A ladder of bounds on the lowest ¹A₁′, ³E′ and ¹E′ levels of BeH₃⁵⁺ (centred triangle, R = 0.8 bohr)

Two electrons move in the continuum around fixed nuclei: H(1), H(2) and H(3) form an equilateral triangle, at a distance R from Be at its centre, where R = 0.8. In atomic units Ĥ = h₁ + h₂ + 1/r₁₂, with h = −∇²/2 − 4/r_Be − 1/r_H(1) − 1/r_H(2) − 1/r_H(3). Energies omit the nuclear repulsion, 3·4/0.8 + 3·1/1.386 ≈ 17.165. The point group is D3h, with Be at (0, 0, 0), H(1) at (0.80, 0, 0), H(2) at (−0.40, 0.69, 0) and H(3) at (−0.40, −0.69, 0). In each of the sectors ¹A₁′ (totally symmetric), ³E′ (transforming like x) and ¹E′, the levels are E₀ ≤ E₁ ≤ …, with each multiplet counted once. Enclose E₀.

Bounds are rounded outwards (lower ones and ρ down, upper ones up). Percentage gaps come from the printed numbers.

The simplest bound unites the centres. With the hydrogen-like g_A = −∇²/2 − 7/r_A, h = (4/7)g_Be + (1/7)g_H(1) + (1/7)g_H(2) + (1/7)g_H(3), so dropping the repulsion and filling each g's shells gives at least −49 for singlets (1s²) and −30.625 for triplets (1s 2s). The states of h below −2 are counted by the eigenvalues above 1 of its Birman–Schwinger kernel. Expanding that in 1540 Sturmians, with a bound on the rest, shows that eigenvalue number 15 is at most 0.895, so there are only 14: 4×a₁′ + 3×e′ + 2×a₂″ + e″. Gaussian orbitals |i⟩ approximate those, and 3×e′ + 2×a₂″ + 3×a₁′ + e″ more, marked °, allow for correlation. Bounds on their residuals prove h ≥ Σ eᵢ|i⟩⟨i| − 2(1 − P), where P projects on all 27. These are the main ones used below, with their radius about the centre of charge, their mean inverse distance from each kind of centre (which shows where they sit) and their e:

orbital | √⟨r²⟩ | ⟨1/r_Be⟩ | ⟨1/r_H(1)⟩ | e
1a₁′ | 0.426 | 4.02 | 1.25 | −11.741
1e′ | 0.981 | 1.31 | 1.20 | −5.230
2a₁′ | 1.22 | 1.43 | 0.97 | −4.567
2e′ | 1.6 | 0.77 | 0.80 | −2.801
3a₁′ | 1.7 | 0.72 | 0.69 | −2.592
3e′ | 2.2 | 0.66 | 0.59 | −2.417
4a₁′ | 2.5 | 0.67 | 0.52 | −2.229
4e′° | 1.5 | 1.21 | 1.01 | −0.989

¹A₁′ has 7·8/2 (a₁′⊗a₁′) + 6·7/2 (e′⊗e′) + 4·5/2 (a₂″⊗a₂″) + 2·3/2 (e″⊗e″) = 62 configurations. ³E′ has 7·6 (a₁′⊗e′) + 6·5/2 (e′⊗e′) + 4·2 (a₂″⊗e″) + 2·1/2 (e″⊗e″) = 66 configurations. ¹E′ has 7·6 (a₁′⊗e′) + 6·7/2 (e′⊗e′) + 4·2 (a₂″⊗e″) + 2·3/2 (e″⊗e″) = 74 configurations. Without repulsion a configuration has its bare energy, the sum of its e. A state with an electron outside P is only known to lie above −11.741 − 2 = −13.741, a ceiling on every bound from these orbitals. Bazley's projection restores part of the repulsion: by Cauchy–Schwarz, 1/r₁₂ is at least the operator that is (Q r₁₂ Q)⁻¹ on a set Q of configurations and 0 elsewhere, so that replacement lowers every level.

Alone in Q, a configuration is lifted by 1/⟨r₁₂⟩, which is less than its true ⟨1/r₁₂⟩, while the others stay at their bare energies. The lowest few are:

sector | configuration | bare | ⟨r₁₂⟩ | bare + 1/⟨r₁₂⟩ | ⟨1/r₁₂⟩
¹A₁′ | (1a₁′)² | −11.741 − 11.741 = −23.482 | 0.5402 | −21.63 | 2.52
¹A₁′ | 1a₁′ 2a₁′ | −11.741 − 4.567 = −16.308 | 1.182 | −15.46 | 1.27
¹A₁′ | 1a₁′ 3a₁′ | −11.741 − 2.592 = −14.333 | 1.655 | −13.73 | 0.721
¹A₁′ | 1a₁′ 4a₁′ | −11.741 − 2.229 = −13.970 | 2.360 | −13.55 | 0.612
³E′ | 1a₁′ 1e′ | −11.741 − 5.230 = −16.971 | 1.042 | −16.01 | 1.13
³E′ | 1a₁′ 2e′ | −11.741 − 2.801 = −14.542 | 1.540 | −13.89 | 0.760
³E′ | 1a₁′ 3e′ | −11.741 − 2.417 = −14.158 | 2.086 | −13.68 | 0.602
³E′ | 1a₁′ 4e′° | −11.741 − 0.989 = −12.730 | 1.293 | −11.96 | 1.10
¹E′ | 1a₁′ 1e′ | −11.741 − 5.230 = −16.971 | 0.9344 | −15.90 | 1.38
¹E′ | 1a₁′ 2e′ | −11.741 − 2.801 = −14.542 | 1.537 | −13.89 | 0.779
¹E′ | 1a₁′ 3e′ | −11.741 − 2.417 = −14.158 | 2.070 | −13.67 | 0.670
¹E′ | 1a₁′ 4e′° | −11.741 − 0.989 = −12.730 | 1.279 | −11.95 | 1.22

With Q made of all configurations of the lowest orbitals (21 s in all), each sector's first two levels are bounded as follows:

orbitals | size of Q in ¹A₁′ | E₀ ≥ | E₁ ≥ | size of Q in ³E′ | E₀ ≥ | E₁ ≥ | size of Q in ¹E′ | E₀ ≥ | E₁ ≥
1 | 1 | −21.631 | −16.308 | 0 | −16.971 | −14.542 | 0 | −16.971 | −14.542
3 | 2 | −21.616 | −16.308 | 1 | −16.012 | −14.542 | 2 | −15.900 | −14.542
4 | 3 | −21.610 | −16.308 | 1 | −16.012 | −14.542 | 2 | −15.900 | −14.542
5 | 5 | −21.529 | −15.380 | 2 | −15.997 | −14.542 | 3 | −15.899 | −14.542
8 | 10 | −21.528 | −15.379 | 7 | −15.993 | −14.158 | 9 | −15.891 | −14.158
14 | 20 | −21.502 | −15.339 | 17 | −15.964 | −13.891 | 21 | −15.851 | −13.886
20 | 37 | −21.472 | −15.325 | 38 | −15.928 | −13.845 | 44 | −15.780 | −13.838
27 | 62 | −21.273 | −15.192 | 66 | −15.896 | −13.841 | 74 | −15.735 | −13.836

For a normalized ψ of K symmetrized correlated Gaussians, λ = ⟨Ĥ⟩ is an upper bound and r = (Ĥ − λ)ψ is the residual. If λ < ρ ≤ E₁, then (Ĥ − E₀)(Ĥ − ρ) ≥ 0, which gives Temple's E₀ ≥ λ − ‖r‖²/(ρ − λ). Even with half its kinetic energy, h is certified to stay above −21. So with T the electrons' kinetic energy and any s > 0, Ĥ + c ≥ (T + s)/2 for c = 42 + s/2. Dividing the product by Ĥ + c discounts the residual's short wavelengths, and gives the weighted bound E₀ ≥ λ − μ(ρ + c)/(ρ − λ) for a certified μ ≥ 2⟨r|(T + s)⁻¹|r⟩. Both norms are rounded up far enough to cover the rounding of λ.

¹A₁′ has ρ = −15.192, s = 10 and c = 47:

K | λ | ‖r‖² | μ | Temple's bound | weighted bound | seconds
2 | −20.779 | 121 | 0.704 | −42.5 | −24.788 | 0.2
4 | −21.022 | 74.7 | 0.187 | −33.9 | −22.043 | 0.5
8 | −21.091 | 40.5 | 0.0400 | −27.96 | −21.307 | 1.0
16 | −21.1057 | 17.7 | 0.00471 | −24.10 | −21.1311 | 2.4
32 | −21.10738 | 7.07 | 0.000458 | −22.31 | −21.10985 | 6.0
64 | −21.107543 | 2.44 | 3.10×10⁻⁵ | −21.521 | −21.107710 | 20
128 | −21.10755333 | 1.04 | 1.80×10⁻⁶ | −21.284 | −21.10756301 | 71

In the last row ρ − λ = 5.91555333, so the weighted bound subtracts 1.80×10⁻⁶·31.808/5.91555333 ≤ 0.00000968.

³E′ has ρ = −13.841, s = 10 and c = 47:

K | λ | ‖r‖² | μ | Temple's bound | weighted bound | seconds
2 | −15.541 | 71.9 | 0.566 | −57.9 | −26.581 | 0.2
4 | −15.781 | 49.3 | 0.183 | −41.2 | −18.909 | 0.4
8 | −15.856 | 30.6 | 0.0515 | −31.1 | −16.704 | 0.9
16 | −15.877 | 16.4 | 0.00983 | −23.94 | −16.038 | 2.3
32 | −15.8808 | 6.67 | 0.00134 | −19.16 | −15.9026 | 6.7
64 | −15.88132 | 2.27 | 0.000126 | −17.00 | −15.88337 | 20
128 | −15.881365 | 1.08 | 1.87×10⁻⁵ | −16.411 | −15.881669 | 73

In the last row ρ − λ = 2.040365, so the weighted bound subtracts 1.87×10⁻⁵·33.159/2.040365 ≤ 0.000304.

¹E′ has ρ = −13.836, s = 10 and c = 47:

K | λ | ‖r‖² | μ | Temple's bound | weighted bound | seconds
2 | −15.339 | 74.8 | 0.579 | −65.2 | −28.115 | 0.2
4 | −15.575 | 51.3 | 0.193 | −45.1 | −19.256 | 0.4
8 | −15.653 | 32.3 | 0.0651 | −33.5 | −16.842 | 0.9
16 | −15.681 | 15.5 | 0.0156 | −24.09 | −15.962 | 2.0
32 | −15.6875 | 7.63 | 0.00210 | −19.81 | −15.7252 | 5.8
64 | −15.68833 | 3.17 | 0.000214 | −17.40 | −15.69217 | 20
128 | −15.688404 | 1.48 | 3.48×10⁻⁵ | −16.488 | −15.689028 | 75

In the last row ρ − λ = 1.852404, so the weighted bound subtracts 3.48×10⁻⁵·33.164/1.852404 ≤ 0.000624.

Here are the lower bounds together. In brackets is each one's gap to the best upper bound, relative to the ionization energy (the ion's ground energy, from a separate trial function, less this level's upper bound: −11.740 + 21.107 = 9.367 for ¹A₁′, −11.740 + 15.881 = 4.141 for ³E′, −11.740 + 15.688 = 3.948 for ¹E′).

method | ¹A₁′ | ³E′ | ¹E′
united centres | −49 (298%) | −30.625 (356%) | −49 (844%)
bare | −23.482 (25%) | −16.971 (26%) | −16.971 (32%)
Bazley, one configuration | −21.631 (5.6%) | −16.012 (3.2%) | −15.901 (5.4%)
Bazley, 27 orbitals | −21.273 (1.8%) | −15.896 (0.35%) | −15.735 (1.2%)
Temple | −21.284 (1.9%) | −16.411 (13%) | −16.488 (20%)
weighted | −21.10756301 (0.00010%) | −15.881669 (0.0073%) | −15.689028 (0.016%)
E₀ ∈ | [−21.10756301, −21.10755333] | [−15.881669, −15.881365] | [−15.689028, −15.688404]

³E′ − ¹A₁′ is in [5.22588433, 5.22619801], and the first row whose bound on ³E′ proves that order is "bare". ¹E′ − ¹A₁′ is in [5.41852533, 5.41915901], and the first row whose bound on ¹E′ proves that order is "bare". Adding at least 17.165 for the centres puts ¹A₁′ above −3.943, at least 9.654 above separated ground-state Be²⁺ + H⁺ + H⁺ + H⁺ (at most −(4 − 5/16)² ≤ −13.597, by a screened 1s² trial function). Adding at least 17.165 for the centres puts ³E′ above 1.283, at least 9.783 above separated ground-state Be³⁺ + H + H⁺ + H⁺ (−8 − 1/2 = −8.5). The lowest triplet is ³E′, as the same methods give ³A₁′ ≥ −15.399, ³A₂″ ≥ −15.284 and at least −13.741 in every other sector. The last trial functions have these means, which are not bounds (Σ runs over the electrons, and equivalent centres are averaged):

state | kinetic energy | r₁₂ | 1/r₁₂ | Σ1/r_Be | Σ1/r_H(1)
¹A₁′ | 13.988 | 0.603 | 2.229 | 7.455 | 2.501
³E′ | 10.966 | 1.12 | 1.049 | 5.170 | 2.405
¹E′ | 10.983 | 1.07 | 1.184 | 5.184 | 2.373